The order of the low levels of two electrons on charges 3/2 and 1 at R = 1.5 bohr

Two electrons move in the continuum around fixed point charges: X(1) and X(2) are a distance R apart, where R = 1.5. In atomic units Ĥ = h₁ + h₂ + 1/r₁₂, with h = −∇²/2 − (3/2)/r_X(1) − 1/r_X(2). Energies omit the Coulomb energy among the centres, (3/2)/1.5 = 1. The point group is C∞v, of whose rotations about the z axis only multiples of 45° are used to sort the states. Levels are numbered 1¹Σ⁺, 2¹Σ⁺, … in each sector. How much of their order can be proved?

Bounds are rounded outwards (lower ones down, upper ones up). Gaps come from the printed numbers.

The states of h below −0.156 are counted by the eigenvalues above 1 of its Birman–Schwinger kernel. Expanding that in 1300 Sturmians, with a bound on the rest, shows that eigenvalue number 31 is at most 0.928, so there are only 30: 10×σ + 6×π + 3×δ + φ. Gaussian orbitals |i⟩ approximate those, and 3×σ + 2×π more allow for correlation. Bounds on their residuals prove h ≥ Σ eᵢ|i⟩⟨i| − 0.156(1 − P), where P projects on all 37. These are the main ones used below, with their radius about the centre of charge, their mean inverse distance from each kind of centre (which shows where they sit) and their e:

orbital | √⟨r²⟩ | ⟨1/r_X(1)⟩ | ⟨1/r_X(2)⟩ | e
1σ | 1.15 | 1.43 | 0.85 | −1.8492
2σ | 1.81 | 0.78 | 0.99 | −0.9990
1π | 2.53 | 0.51 | 0.48 | −0.6830
3σ | 3.43 | 0.45 | 0.36 | −0.5853
4σ | 4.8 | 0.30 | 0.34 | −0.3929

Without repulsion a configuration has its bare energy, the sum of its e. A state with an electron outside P is only known to lie above −1.8492 − 0.156 = −2.0052, a ceiling on every bound from these orbitals. Bazley's projection restores part of the repulsion: by Cauchy–Schwarz, 1/r₁₂ is at least the operator that is (Q r₁₂ Q)⁻¹ on a set Q of configurations and 0 elsewhere, so that replacement lowers every level. Here Q holds all 1369 products, and the true Ĥ in the same space gives upper bounds (25 s). Each gap is relative to the level's distance below the one-electron ion at −1.849.

level | leading configuration (uncertified) | its bare energy | lower | upper | gap
1¹Σ⁺ | (1σ)² 92% | −1.8492 − 1.8492 = −3.6984 | −2.919 | −2.876 | 4.2%
1³Σ⁺ | 1σ 2σ 95% | −1.8492 − 0.9990 = −2.8482 | −2.374 | −2.365 | 1.7%
2¹Σ⁺ | 1σ 2σ 71% | −1.8492 − 0.9990 = −2.8482 | −2.222 | −2.192 | 8.7%
1³Π | 1σ 1π 85% | −1.8492 − 0.6830 = −2.5322 | −2.144 | −2.136 | 2.8%
2³Σ⁺ | 1σ 3σ 87% | −1.8492 − 0.5853 = −2.4345 | −2.125 | −2.121 | 1.5%
1¹Π | 1σ 1π 71% | −1.8492 − 0.6830 = −2.5322 | −2.115 | −2.102 | 5.1%
3¹Σ⁺ | 1σ 3σ 70% | −1.8492 − 0.5853 = −2.4345 | −2.100 | −2.089 | 4.6%
3³Σ⁺ | 1σ 4σ 69% | −1.8492 − 0.3929 = −2.2421 | −2.019 | −2.014 | 3.0%

The same calculation puts every other level at −2.006 or above, so exactly 3·1 + 1·2 + 3·3 + 1·6 = 20 states lie lower, counting each level's spin and spatial degeneracy. The proved order is 1¹Σ⁺ < 1³Σ⁺ < 2¹Σ⁺ < 1³Π < 2³Σ⁺ < 1¹Π < 3¹Σ⁺ < 3³Σ⁺. Repulsion puts 2³Σ⁺ below 1¹Π, although 1σ 3σ starts 0.0977 above 1σ 1π.

Separate Temple–Lehmann bounds with correlated Gaussians narrow 1¹Σ⁺ to [−2.88128980, −2.88128624], 1³Σ⁺ to [−2.3668312, −2.3668031] and 1³Π to [−2.138291, −2.138161].

Where one configuration makes up at least half of both a triplet and a singlet of the same symmetry, the best of these enclosures test Hund's rule. The means are those of the pure configuration in each spin:

configuration | levels | ⟨r₁₂⟩ | ⟨1/r₁₂⟩ | singlet − triplet | lower level
1σ 2σ | 1³Σ⁺, 2¹Σ⁺ | 2.27, 1.75 | 0.513, 0.798 | [0.1448031, 0.1748312] | triplet
1σ 1π | 1³Π, 1¹Π | 2.67, 2.43 | 0.443, 0.539 | [0.023161, 0.036291] | triplet
1σ 3σ | 2³Σ⁺, 3¹Σ⁺ | 3.35, 3.28 | 0.349, 0.422 | [0.021, 0.036] | triplet